A two-dimensional donor in a disc with a magnetic field and a Neumann wall: local-energy bounds

In effective atomic units, H = ½(−i∇ + A)² − 2/r acts in the 2D continuum region r < 0.5, with ∂ψ/∂r = 0 at r = 0.5. The vector potential A_φ = 8r describes a uniform field B = 16. States go as e^(imφ). Bound E, the lowest level with m = 0, from both sides. Levels are counted within that sector.

Bounds are rounded outwards (lower ones down, upper ones up). Gaps come from the printed numbers.

Here ½(m/r + A_φ)² = 32r².

Put r = ½x and write the radial function as f(x). On 0 < x < 1,
  Hf = [−2x f″ − 2f′ − (4 − 8x³)f]/x.
The boundary condition is f′(1) = 0. If f > 0 inside, E lies between the extremes of the local energy e = Hf/f (Barta). For e to stay finite, f needs f′(0) = −2f(0) (the cusp).

For f = a₀ + a₁x + a₂x² that means 2a₀ + a₁ = 0 and a₁ + 2a₂ = 0, so f = 1 − 2x + x². It has a multiple zero at an end, and gives no two-sided bound.

Degree 4 allows:
  f = 5 − 10x + 9x² − 4x³ + x⁴,
  f′ = −10 + 18x − 12x² + 4x³,
  f″ = 18 − 24x + 12x²,
  x·Hf = −32x + 36x² + 24x³ − 84x⁴ + 72x⁵ − 32x⁶ + 8x⁷,
  e = (−32 + 36x + 24x² − 84x³ + 72x⁴ − 32x⁵ + 8x⁶)/(5 − 10x + 9x² − 4x³ + x⁴).
Expand both polynomials in x^j(1 − x)^(6 − j):
j | numerator | denominator | ratio
0 | −32 | 5 | −6.40
1 | −156 | 20 | −7.80
2 | −276 | 34 | −8.12
3 | −268 | 32 | −8.38
4 | −156 | 18 | −8.67
5 | −56 | 6 | −9.33
6 | −8 | 1 | −8.00
The denominators are positive, so f has no other zero and e is a weighted mean of the ratios. Rows 5 and 0, rounded outwards, prove −9.34 ≤ E ≤ −6.40. Subdivision sharpens that to −8.69 ≤ E ≤ −6.40, with e least near x = 0.80.

Degree 6 does better:
  f = 47 − 94x + 93x² − 59x³ + 34x⁴ − 15x⁵ + 4x⁶,
  f′ = −94 + 186x − 177x² + 136x³ − 75x⁴ + 24x⁵,
  f″ = 186 − 354x + 408x² − 300x³ + 120x⁴,
  x·Hf = −368x + 690x² − 476x³ − 138x⁴ + 516x⁵ − 488x⁶ + 272x⁷ − 120x⁸ + 32x⁹,
  e = (−368 + 690x − 476x² − 138x³ + 516x⁴ − 488x⁵ + 272x⁶ − 120x⁷ + 32x⁸)/(47 − 94x + 93x² − 59x³ + 34x⁴ − 15x⁵ + 4x⁶).
Expand both polynomials in x^j(1 − x)^(8 − j):
j | numerator | denominator | ratio
0 | −368 | 47 | −7.830
1 | −2254 | 282 | −7.993
2 | −5950 | 751 | −7.923
3 | −9112 | 1157 | −7.876
4 | −8924 | 1134 | −7.869
5 | −5782 | 733 | −7.888
6 | −2430 | 310 | −7.839
7 | −636 | 80 | −7.950
8 | −80 | 10 | −8.000
Rows 8 and 0, rounded outwards, prove −8.000 ≤ E ≤ −7.829.

The next level in the sector is Δ ≈ 23.9 higher. Polynomials fitted to flatten e about a numerical solution's energy, checked exactly, give:
degree | lower | upper | gap/Δ | seconds
4 | −8.12 | −7.48 | 0.027 | 0.008
6 | −7.919 | −7.896 | 9.6e-4 | 0.009
8 | −7.90815 | −7.90795 | 8.4e-6 | 0.01
10 | −7.9080544 | −7.9080512 | 1.3e-7 | 0.02

At E ≈ −7.908 the eigenfunction's series begins 1 − 2x + 1.99x² − 1.32x³ + 0.906x⁴ − 0.601x⁵, and f/47 begins 1 − 2x + 1.98x² − 1.26x³ + 0.723x⁴ − 0.319x⁵. The printed f of degree 6 has ⟨r⟩ ≈ 0.2289, against 0.2290 for the eigenfunction (both uncertified). Its bounds are 0.0072 Δ apart, while its mean energy is only 2.7e-7 Δ above E (from unrounded values).

Local-energy bounds on the lowest level at five values of m:
m | lower | upper
1 | 13.633 | 13.634
0 | −7.909 | −7.908
−1 | −2.367 | −2.366
−2 | 2.732 | 2.733
−3 | 12.000 | 12.001
So E lies below every level of m = 1, −1, −2 and −3.